Weighted clusters for the spin-1/2 Heisenberg model on the stacked star lattice, J = (1, 0.2, 0.5)

Spins 1/2 sit on the infinite stacked star lattice (identical layers directly above each other). Its 3D cell has six sites (A1 to A6), and A6(0,−1,0) is A6 shifted by (0,−1,0) cells. Each cell's 15 bonds form three symmetry classes:
class 1, J₁ = 1: A1–A2, A1–A3, A2–A3, A4–A5, A4–A6, A5–A6 (in a layer, making triangles)
class 2, J₂ = 0.2: A1–A6(0,−1,0), A2–A4, A3–A5(−1,0,0) (in a layer, making dimers)
class 3, J₃ = 0.5: A1–A1(0,0,1), A2–A2(0,0,1), A3–A3(0,0,1), A4–A4(0,0,1), A5–A5(0,0,1), A6–A6(0,0,1) (between layers, making chains)
H = Σ J Sᵢ·Sⱼ counts each bond once, with ħ = 1. Bound the ground-state energy per site, e.

Bounds are rounded outwards (lower ones down, upper ones up). Unless stated otherwise, gaps and percentages come from the printed numbers.

Let c₁, c₂, c₃ be the means of ⟨S·S⟩ over each class. Then e = c₁ + 0.1 c₂ + 0.5 c₃. Adding angular momenta shows c₂ + 2c₃ ≥ −5/4 on a three-arm star (A1, A1(0,0,1), A1(0,0,−1), A6(0,−1,0)), 2c₁ + 2c₃ ≥ −3/2 on a four-arm star (A1, A2, A3, A1(0,0,1), A1(0,0,−1)) and 3c₁ ≥ −3/4 on a triangle (A1, A2, A3). Multiplying by 0.1, 0.15 and 7/30 and summing gives e ≥ −0.5250.

Any state bounds e from above. These repeat a unit along the given cell vectors, perhaps with commuting or disjoint gates on top, so that interval arithmetic can evaluate them on the infinite lattice.
optimized unit | repeated by | e ≤
twelve unentangled spins | (1,0,0) (0,1,0) (0,0,2) | −0.275 + 10⁻⁶
twelve spins with 30 commuting gates exp(−iθSᶻSᶻ), one a bond, in local axes | (1,0,0) (0,1,0) (0,0,2) | −0.3688
two 12-site clusters | (1,0,0) (0,1,0) (0,0,4) | −0.3819
two 12-site clusters joined by three 4-site gates | (1,0,0) (0,1,0) (0,0,4) | −0.3899

For Anderson's cluster bound, spread one cell's total couplings, 6 for c₁, 0.6 for c₂ and 3 for c₃, over the matching terms in a cluster, to make an operator W. Averaged over its symmetry copies, ⟨W⟩ = 6e in the ground state, so e ≥ λ/6 for its lowest eigenvalue λ. The weights can be tuned, and other terms added with weights that cancel over equivalent places, since neither changes that average. These are six of 50 clusters tried with tuned weights, each the best trade-off of bound and simplicity in its size range, except IV, picked as a weaker contrast:
I, A1 with its five neighbours: A1, A6(0,−1,0), A2, A3, A1(0,0,1), A1(0,0,−1)
II, A1 with two of its five neighbours and six further sites: A1, A2, A3, A4, A5(−1,0,0), A2(0,0,1), A2(0,0,−1), A3(0,0,1), A3(0,0,−1)
III, A1 with four of its five neighbours and six further sites: A1, A2, A3, A1(0,0,1), A1(0,0,−1), A4, A5(−1,0,0), A2(0,0,1), A2(0,0,−1), A3(0,0,1), A3(0,0,−1)
IV, a square with eight of its twelve neighbours: A1, A1(0,0,1), A6(0,−1,1), A6(0,−1,0), A2, A3, A2(0,0,1), A3(0,0,1), A4(0,−1,0), A5(0,−1,0), A4(0,−1,1), A5(0,−1,1)
V, A1 with four of its five neighbours and eight further sites: A1, A2, A3, A1(0,0,1), A1(0,0,−1), A4, A5(−1,0,0), A1(0,0,2), A1(0,0,−2), A2(0,0,1), A2(0,0,−1), A3(0,0,1), A3(0,0,−1)
VI, A1 with its five neighbours and ten further sites: A1, A6(0,−1,0), A2, A3, A1(0,0,1), A1(0,0,−1), A6(0,−1,1), A6(0,−1,−1), A4, A5(−1,0,0), A1(0,0,2), A1(0,0,−2), A2(0,0,1), A2(0,0,−1), A3(0,0,1), A3(0,0,−1)

The table has certified lower bounds on e, with the number of free weights in brackets. The gap is from a row's best bound to the best trial state's energy, relative to that energy's magnitude, 0.3899.
cluster | sites | bonds by class | equal weights | tuned weights | added pair terms | added four-site terms | gap | seconds
I | 6 | 3+1+2 | −0.5148 | −0.4414 (1) | none free | none free | 13% | <0.1
II | 9 | 5+2+4 | −0.5520 | −0.4374 (2) | −0.4360 (4) | −0.4343 (14) | 11% | 0.2
III | 11 | 9+2+6 | −0.4424 | −0.4325 (4) | −0.4318 (10) | −0.4305 (140) | 10% | 41
IV | 12 | 12+2+6 | −0.5186 | −0.5130 (2) | −0.5129 (3) | −0.5123 (12) | 31% | 0.8
V | 13 | 9+2+8 | −0.4445 | −0.4255 (5) | −0.4219 (14) | not run | 8.2% | 0.9
VI | 16 | 9+5+10 | −0.4457 | −0.4207 (8) | −0.4142 (28) | not run | 6.2% | 32
On VI, tuned weights close 45% of the gap from −0.4457 and added pair terms 12%. The 11 sites of III beat the 12 of IV by 0.0818.

Number the sites of VI from 1 to 16. Each row's terms share its weight evenly.
for | terms | equal weight | mean in a ground state of that W | tuned weight
c₁ | 1–3, 1–4 | 4/3 | −0.163 | 2.14
c₁ | 3–4 | 2/3 | −0.343 | 0.95
c₁ | 5–13, 5–15, 6–14, 6–16 | 8/3 | −0.080 | 2.15
c₁ | 13–15, 14–16 | 4/3 | −0.547 | 0.76
c₂ | 1–2 | 0.12 | −0.156 | 0.13
c₂ | 3–9, 4–10 | 0.24 | −0.194 | 0.22
c₂ | 5–7, 6–8 | 0.24 | −0.182 | 0.25
c₃ | 1–5, 1–6 | 0.6 | −0.328 | 1.41
c₃ | 2–7, 2–8 | 0.6 | −0.487 | 0.03
c₃ | 3–13, 3–14, 4–15, 4–16 | 1.2 | −0.310 | 0.98
c₃ | 5–11, 6–12 | 0.6 | −0.522 | 0.58
Equal weights let c₁ be −0.547 on 13–15 but −0.080 on the equivalent 5–13. Tuning gives these two terms the weights 0.38 and 0.54, and both means become −0.221 in a mixture of the tuned W's lowest states. For total Sᶻ = 0, 1, 2, 3, 4, W's lowest levels are −2.5241, −2.5241, −2.5241, −2.5200, −2.4647, and no other sector goes below the least of them. With these rounded weights, interval Cholesky factorization proves W ≥ −2.5241, so e ≥ −0.4207.

That optimum still tells apart operators that the lattice makes equivalent. Added terms equalize the sets (a), (b) and (c) in turn, each the best of up to four tried, using nine of the 20 further free weights.
set | added terms | mean just before its turn | weight
(a) | S·S on 1–7, 1–8 | 0.149 | −0.49
(a) | S·S on 2–5, 2–6 | 0.194 | 0.112
(a) | S·S on 7–11, 8–12 | 0.236 | 0.149
(a) | S·S on 9–13, 9–14, 10–15, 10–16 | 0.201 | 0.229
(b) | S·S on 1–11, 1–12 | 0.176 | −0.33
(b) | S·S on 5–6 | 0.182 | 0.093
(b) | S·S on 7–8 | 0.233 | 0.024
(b) | S·S on 13–14, 15–16 | 0.199 | 0.213
(c) | S·S on 1–9, 1–10 | 0.061 | −0.071
(c) | S·S on 2–3, 2–4 | 0.085 | 0.03
(c) | S·S on 3–10, 4–9 | 0.096 | −0.04
(c) | S·S on 7–13, 7–15, 8–14, 8–16 | 0.089 | 0.081
The eleven earlier weights are now 2.962, 1.306, 1.314, 0.418, 0.144, 0.346, 0.11, 1.443, 0.001, 1.194, 0.362. With this rounding, W ≥ −2.4964, so e ≥ −0.4161, a gain of 0.0046. With unrounded weights, the three steps bring 81%, 16% and 3% of the gain. The table's −0.4142 comes from a separate certificate, with all 28 free weights tuned to seven decimals.

The best lower bound is the table's entry for VI with added pair terms, whose certificate isn't printed. So −0.4142 ≤ e ≤ −0.3899, which is 0.1149 to 0.1392 below the unentangled state's −0.275. Diagonalizing 18 sites with periods (1,0,0) (0,1,0) (0,0,3) gives an uncertified −0.3583, which the upper bound rules out for the infinite lattice.
uncertified mean | optimum of cluster VI | best trial state | difference × coefficient in e
c₁ | −0.2222 | −0.2189 | 0.0033
c₂ | −0.1856 | −0.1155 | 0.0070
c₃ | −0.3469 | −0.3190 | 0.0140
The last column adds up to 0.0243, which is cluster VI's gap.

Retuning cluster V, without added terms, at other values of J₃ gives these bounds, beside its uncertified means:
J₃ | e ≥ | c₁ | c₂ | c₃
−0.1 | −0.3037 | −0.25 | −0.44 | 0.14
0.1 | −0.3048 | −0.24 | −0.41 | −0.19
0.3 | −0.3581 | −0.23 | −0.31 | −0.31
0.7 | −0.5003 | −0.20 | −0.26 | −0.39
0.9 | −0.5798 | −0.19 | −0.25 | −0.41
1.3 | −0.7477 | −0.16 | −0.24 | −0.43
Used as a trial state at another J₃, the original ground state has energy e + (c₃)(J₃ − 0.5), which can't be below that row's bound. Since e ≤ −0.3899, J₃ = 1.3 gives c₃ ≥ (−0.7477 + 0.3899)/0.8 ≥ −0.448 and J₃ = 0.1 gives c₃ ≤ (−0.3048 + 0.3899)/(−0.4) ≤ −0.212.